Where Temple's bound loses for ¹A₁, ³A₁ and ³B₂ in LiHe₂H⁶⁺ (60° rhombus, R = 1.25 bohr)

Two electrons move in the continuum around fixed nuclei: Li, He(1), H and He(2) go round a rhombus of side R, whose angle at Li is 60°, where R = 1.25. In atomic units Ĥ = h₁ + h₂ + 1/r₁₂, with h = −∇²/2 − 3/r_Li − 2/r_He(1) − 1/r_H − 2/r_He(2). Energies omit the nuclear repulsion, 2·2/1.25 + 4/1.25 + 2·6/1.25 + 3/2.165 ≈ 17.386. The point group is C2v, with Li at (0, 0, 0.81), He(1) at (0, 0.63, −0.27), H at (0, 0, −1.35) and He(2) at (0, −0.63, −0.27). In each of the sectors ¹A₁ (totally symmetric), ³A₁ and ³B₂ (transforming like y), the levels are E₀ ≤ E₁ ≤ …, with each multiplet counted once. How is a trial function's residual spread over kinetic energy, and what does weighting it gain?

Bounds are rounded outwards (lower ones and ρ down, upper ones up), and gaps and percentages come from the printed numbers. Gaps, w and w·m are rounded up, and shares of ‖r‖² down.

Certified lower bounds on the levels of h include −8.452 (1a₁), −6.716 (2a₁), −5.811 (1b₂), −4.139 (3a₁), −3.606 (4a₁) and −3.537 (2b₂). Their sums bound the levels of Ĥ, as the repulsion is positive. Bazley's projection, 1/r₁₂ ≥ (Q r₁₂ Q)⁻¹ with Q spanned by the pairs of 39 orbitals, restores part of it:

sector | some low configurations without repulsion | Bazley's E₀ ≥ | Bazley's E₁ ≥
¹A₁ | (1a₁)² −16.904, 1a₁ 2a₁ −15.168, (2a₁)² −13.432 | −15.571 | −13.896
³A₁ | 1a₁ 2a₁ −15.168, 1a₁ 3a₁ −12.591, 1a₁ 4a₁ −12.058 | −14.380 | −11.970
³B₂ | 1a₁ 1b₂ −14.263, 2a₁ 1b₂ −12.527, 1a₁ 2b₂ −11.989 | −13.479 | −11.764

For a normalized ψ of K symmetrized correlated Gaussians, λ = ⟨Ĥ⟩ is an upper bound and r = (Ĥ − λ)ψ is the residual. If λ < ρ ≤ E₁, then (Ĥ − E₀)(Ĥ − ρ) ≥ 0, which gives Temple's E₀ ≥ λ − ‖r‖²/(ρ − λ). Even with half its kinetic energy, h is certified to stay above −14.3. So with T the electrons' kinetic energy and any s > 0, Ĥ + c ≥ (T + s)/2 for c = 28.6 + s/2. Dividing the product by Ĥ + c discounts the residual's short wavelengths, and gives the weighted bound E₀ ≥ λ − μ(ρ + c)/(ρ − λ) for a certified μ ≥ 2⟨r|(T + s)⁻¹|r⟩. Both norms are rounded up far enough to cover the rounding of λ.

Both norms come from m(t) = ⟨r|exp(−tT)|r⟩, in which kinetic energies above about 1/t are damped: ‖r‖² = m(0), and μ must be at least 2∫exp(−st)m(t)dt over t > 0. That integrand is convex, so trapezoids overestimate it, and any μ ≥ Σ w·m will do. The weight w is exp(−st) times the lengths of the intervals beside t, with 2/s for the unbounded one. Each sector's first table has m for several bases, and that sum for the largest, all rounded up. Its second compares some smaller bases' gaps with their error, estimated by the height δ of their λ above the best one.

¹A₁ has ρ = −13.896, s = 5 and c = 31.1:

t | m, K = 16 | m, K = 64 | m, K = 256 | w | w·m
0 | 9.01 | 2.11 | 0.374 | 1.00×10⁻⁶ | 3.74×10⁻⁷
1×10⁻⁶ | not computed | not computed | 0.0410 | 5.00×10⁻⁶ | 2.05×10⁻⁷
5×10⁻⁶ | not computed | not computed | 0.0125 | 1.90×10⁻⁵ | 2.38×10⁻⁷
2×10⁻⁵ | not computed | 0.345 | 0.00457 | 9.50×10⁻⁵ | 4.35×10⁻⁷
0.0001 | 3.52 | 0.123 | 0.00145 | 0.000480 | 6.96×10⁻⁷
0.0005 | 1.61 | 0.0421 | 0.000480 | 0.00190 | 9.12×10⁻⁷
0.002 | 0.687 | 0.0162 | 0.000180 | 0.00941 | 1.70×10⁻⁶
0.01 | 0.180 | 0.00474 | 5.32×10⁻⁵ | 0.0457 | 2.44×10⁻⁶
0.05 | 0.0384 | 0.000911 | 8.90×10⁻⁶ | 0.148 | 1.32×10⁻⁶
0.2 | 0.00566 | 0.000103 | 9.47×10⁻⁷ | 0.203 | 1.93×10⁻⁷

The sum is at most 8.52×10⁻⁶. With μ = 8.52×10⁻⁶ and λ = −15.4979430 the gap is 8.52×10⁻⁶·17.204/1.6019430 ≤ 0.0000916, against Temple's 0.374/1.6019430 ≤ 0.234. So E₀ ∈ [−15.4980346, −15.4979430].

K | λ | δ | ‖r‖² | μ | Temple gap/δ | weighted gap/δ
4 | −15.317 | 0.181 | 24.2 | 0.293 | 94 | 20
8 | −15.448 | 0.0499 | 16.3 | 0.0997 | 210 | 22
16 | −15.485 | 0.0129 | 9.01 | 0.0272 | 440 | 23
32 | −15.4955 | 0.00244 | 5.73 | 0.00588 | 1468 | 26
64 | −15.49764 | 0.000303 | 2.11 | 0.000740 | 4348 | 26

³A₁ has ρ = −11.97, s = 5 and c = 31.1:

t | m, K = 16 | m, K = 64 | m, K = 256 | w | w·m
0 | 8.71 | 2.09 | 0.335 | 1.00×10⁻⁶ | 3.35×10⁻⁷
1×10⁻⁶ | not computed | not computed | 0.0306 | 5.00×10⁻⁶ | 1.53×10⁻⁷
5×10⁻⁶ | not computed | not computed | 0.0122 | 1.90×10⁻⁵ | 2.32×10⁻⁷
2×10⁻⁵ | not computed | 0.333 | 0.00486 | 9.50×10⁻⁵ | 4.62×10⁻⁷
0.0001 | 2.93 | 0.110 | 0.00145 | 0.000480 | 6.96×10⁻⁷
0.0005 | 0.978 | 0.0317 | 0.000501 | 0.00190 | 9.52×10⁻⁷
0.002 | 0.461 | 0.0115 | 0.000196 | 0.00941 | 1.85×10⁻⁶
0.01 | 0.154 | 0.00353 | 5.34×10⁻⁵ | 0.0457 | 2.45×10⁻⁶
0.05 | 0.0295 | 0.000628 | 8.21×10⁻⁶ | 0.148 | 1.22×10⁻⁶
0.2 | 0.00329 | 7.49×10⁻⁵ | 7.24×10⁻⁷ | 0.203 | 1.47×10⁻⁷

The sum is at most 8.50×10⁻⁶. With μ = 8.50×10⁻⁶ and λ = −14.3634120 the gap is 8.50×10⁻⁶·19.13/2.3934120 ≤ 0.0000680, against Temple's 0.335/2.3934120 ≤ 0.140. So E₀ ∈ [−14.3634800, −14.3634120].

K | λ | δ | ‖r‖² | μ | Temple gap/δ | weighted gap/δ
4 | −14.254 | 0.109 | 22.1 | 0.186 | 89 | 14
8 | −14.321 | 0.0424 | 14.2 | 0.0723 | 142 | 14
16 | −14.353 | 0.0104 | 8.71 | 0.0206 | 351 | 16
32 | −14.3616 | 0.00181 | 4.93 | 0.00419 | 1139 | 19
64 | −14.36318 | 0.000232 | 2.09 | 0.000565 | 3764 | 19

³B₂ has ρ = −11.764, s = 5 and c = 31.1:

t | m, K = 16 | m, K = 64 | m, K = 256 | w | w·m
0 | 8.74 | 1.71 | 0.332 | 5.00×10⁻⁶ | 1.66×10⁻⁶
5×10⁻⁶ | not computed | not computed | 0.0121 | 2.00×10⁻⁵ | 2.42×10⁻⁷
2×10⁻⁵ | not computed | 0.305 | 0.00484 | 9.50×10⁻⁵ | 4.60×10⁻⁷
0.0001 | 3.78 | 0.114 | 0.00153 | 0.000480 | 7.35×10⁻⁷
0.0005 | 1.38 | 0.0385 | 0.000596 | 0.00190 | 1.14×10⁻⁶
0.002 | 0.493 | 0.0137 | 0.000270 | 0.00941 | 2.55×10⁻⁶
0.01 | 0.164 | 0.00432 | 8.49×10⁻⁵ | 0.0457 | 3.88×10⁻⁶
0.05 | 0.0367 | 0.000817 | 1.45×10⁻⁵ | 0.148 | 2.15×10⁻⁶
0.2 | 0.00463 | 8.84×10⁻⁵ | 1.45×10⁻⁶ | 0.203 | 2.95×10⁻⁷

The sum is at most 1.32×10⁻⁵. With μ = 1.32×10⁻⁵ and λ = −13.464444 the gap is 1.32×10⁻⁵·19.336/1.700444 ≤ 0.000151, against Temple's 0.332/1.700444 ≤ 0.196. So E₀ ∈ [−13.464595, −13.464444].

K | λ | δ | ‖r‖² | μ | Temple gap/δ | weighted gap/δ
2 | −12.944 | 0.520 | 27.2 | 0.761 | 44 | 24
4 | −13.276 | 0.188 | 21.1 | 0.291 | 74 | 20
8 | −13.414 | 0.0504 | 13.9 | 0.0933 | 167 | 22
16 | −13.452 | 0.0124 | 8.74 | 0.0239 | 418 | 22
32 | −13.4624 | 0.00204 | 4.12 | 0.00455 | 1189 | 25

At most 2.72 m(t) of ‖r‖² can lie at kinetic energies T < 1/t, so the rest lies higher. That share is shown for the largest basis, using a lower bound on its ‖r‖². The table also gives the factors by which the error and the two norms fall as K grows, and the enclosure's width relative to the ionization energy (the ion's ground energy, from a separate trial function, less this level's upper bound: −8.447 + 15.497 = 7.050 for ¹A₁, −8.447 + 14.363 = 5.916 for ³A₁, −8.447 + 13.464 = 5.017 for ³B₂).

sector | share of ‖r‖² | K | δ falls by | μ by | ‖r‖² by | width | seconds for the largest basis
¹A₁ | 1 − 2.72·0.0410/0.372 ≥ 70% at T > 1000000 | 16 → 64 | 43 | 37 | 4.3 | 0.0013% | 100
³A₁ | 1 − 2.72·0.0306/0.334 ≥ 75% at T > 1000000 | 16 → 64 | 45 | 36 | 4.2 | 0.0011% | 98
³B₂ | 1 − 2.72·0.0121/0.331 ≥ 90% at T > 200000 | 8 → 32 | 25 | 21 | 3.4 | 0.0030% | 87